Zero-point energy of ⁶⁹Ga³⁵Cl⁺ from local energies

The ²Σ⁺ state of ⁶⁹Ga³⁵Cl⁺, not rotating and with electron spin ignored, is modelled in cm⁻¹ on the whole line by

H = −6.111 d²/dx² + V, V = 6060y² + 1600y³ + 300y⁴, y = 1 − e⁻ˣ < 1.

Here x = 2.9(r − 2.123) for a bond length r in Å, and the reduced mass 23.199 u gives the kinetic coefficient K = 6.111. V was fitted to B3LYP/def2-TZVPP energies from 1.92 to 2.51 Å (rms error 9 cm⁻¹ about its unrounded minimum) and made to keep a single well outside that range; the rounded numbers define H.

Enclose the lowest eigenvalue E₀, and test the spectroscopic formulas for ⁶⁹Ga³⁵Cl⁺ against it. All claims are about this model, not about experiment.

Bounds, including any figure marked "at least", are rounded outwards (lower ones down, upper ones up). Slacks and percentages come from the printed numbers.

Expanding, V = 6060(x² − 0.736x³ + 0.2368x⁴ + …). Perturbation theory then gives levels Y₀₀ + ωₑ(v + ½) − ωₑxₑ(v + ½)², with ωₑ = 2√(6.111·6060) = 384.87744, ωₑxₑ = 4.03576 and Dunham's constant Y₀₀ = −0.18142.

A Morse curve D(y − η)² has levels (2v + 1)√(KD)(1 − η) − K(v + ½)². With D = 3954.7 and η = −0.0095, V minus that curve is about −0.35691 − 75.139y + 2105.3y² + 1600y³ + 300y⁴, which is at least −1.02 (lowest at y = 0.017). So

E₀ ≥ √(6.111·3954.7)·1.0095 − 6.111/4 − 1.02 ≥ 154.3.

For A = d/dx + W(y), H = K A†A + U with U = V − KW² + K(1 − y)dW/dy, so E₀ ≥ min U. A linear W repeats the Morse comparison. A term wy² in W would cancel the 1600y³ at w ≈ 4.17, and keeps U bounded below for |w| < √(300/6.111) = 7.01. Take

W = −0.36762 + 31.423y + 4.153y²,
U ≈ 191.2 − 0.08283y − 6.13y² + 5.032y³ + 194.6y⁴.

U has minima 191.152 at y = −0.132 and 191.151 at y = 0.120, so E₀ ≥ 191.15. That removes 99.7% of the Morse bound's slack. It is still 0.10 under the best upper bound below, 191.250990. In an uncertified grid solution the discarded K⟨A†A⟩ accounts for 0.00017 cm⁻¹, and the rest is the mean of U above the bound.

From above, take φ = exp(−31.1x − 31.4e⁻ˣ). Integrating by parts, 62.8⟨yⁿ⁺¹⟩ = (0.6 − n)⟨yⁿ⟩ + n⟨yⁿ⁻¹⟩, so ⟨y⟩ = 0.009554, ⟨y²⟩ = 0.0158627, ⟨y³⟩ = −4.94×10⁻⁵ and ⟨y⁴⟩ = 0.0007597. The kinetic energy is 6.111·31.1/2, and

E₀ ≤ ⟨H⟩ ≈ 95.0261 + 96.1280 − 0.0790 + 0.2279, at most 191.304.

The local energy Hφ/φ ≈ 191.34 − 76.75y + 34.8y² + 1600y³ + 300y⁴ has variance σ² = 60.680. Also V ≥ 4000(y + 0.03)² − 11, which puts E₁ above 458.3. Temple's inequality, E₀ ≥ ⟨H⟩ − σ²/(E₁ − ⟨H⟩), then lowers ⟨H⟩ by 60.680/(458.3 − 191.304) ≈ 0.2273, to E₀ ≥ 191.075.

Now multiply φ by a polynomial F(y). Any positive ψ gives Barta's bound E₀ ≥ min Hψ/ψ, which is the factorization with W = −ψ′/ψ; a linear program chooses F for it. Temple's bound uses the F of lowest energy (Ritz's). Each slack is the distance below 191.250990, relative to the anharmonic shift |E₀ − ωₑ/2| = 1.19.

degree ≤ | Barta | slack | Temple | slack | Ritz (upper) | time
0 | −24548.2 | 2080000% | 191.075 | 15% | 191.304 | 300 ms
2 | −15494.8 | 1320000% | 191.08 | 14% | 191.302 | 400 ms
4 | −9124.5 | 783000% | 191.2496 | 0.12% | 191.25118 | 500 ms
6 | −4640.6 | 406000% | 191.250976 | 0.0012% | 191.250992 | 1.1 s
8 | −1578.7 | 149000% | 191.250988 | 0.00017% | 191.250990 | 1.7 s

Barta's certificate for degree ≤ 6 is F = 1 + 3.607y + 5.3905y² + 4.23524y³ + 1.84077y⁴ + 0.41958y⁵ + 0.03931y⁶. Its local energy dips to −4617.48 at y = −3.935, −4640.59 at y = −2.437, −4618.93 at y = −1.588 and −4626.95 at y = −0.918, while φ has an rms width of 0.13 in y. Sturm's theorem shows that neither F nor (H + 4640.6)(Fφ)/φ has a root with y ≤ 1.

No Barta bound in the table passes Temple's for φ alone. For ⁶⁹Ga³⁵Cl⁺ the best enclosure is 191.250988 ≤ E₀ ≤ 191.250990 cm⁻¹. Hence ωₑ/2 = 192.44 is too high by at least 1.1, ωₑ/2 − ωₑxₑ/4 = 191.430 is too high by at least 0.17 and ωₑ/2 − ωₑxₑ/4 + Y₀₀ = 191.24836 is too low by at least 0.0026.

Gaps and ratios use the printed bounds unless stated. Intermediate decimals and uncertified values are each rounded from full precision, but the tested formulas use the printed constants. The final lower bound is the table's at degree 8, and the worked certificates are lower rungs.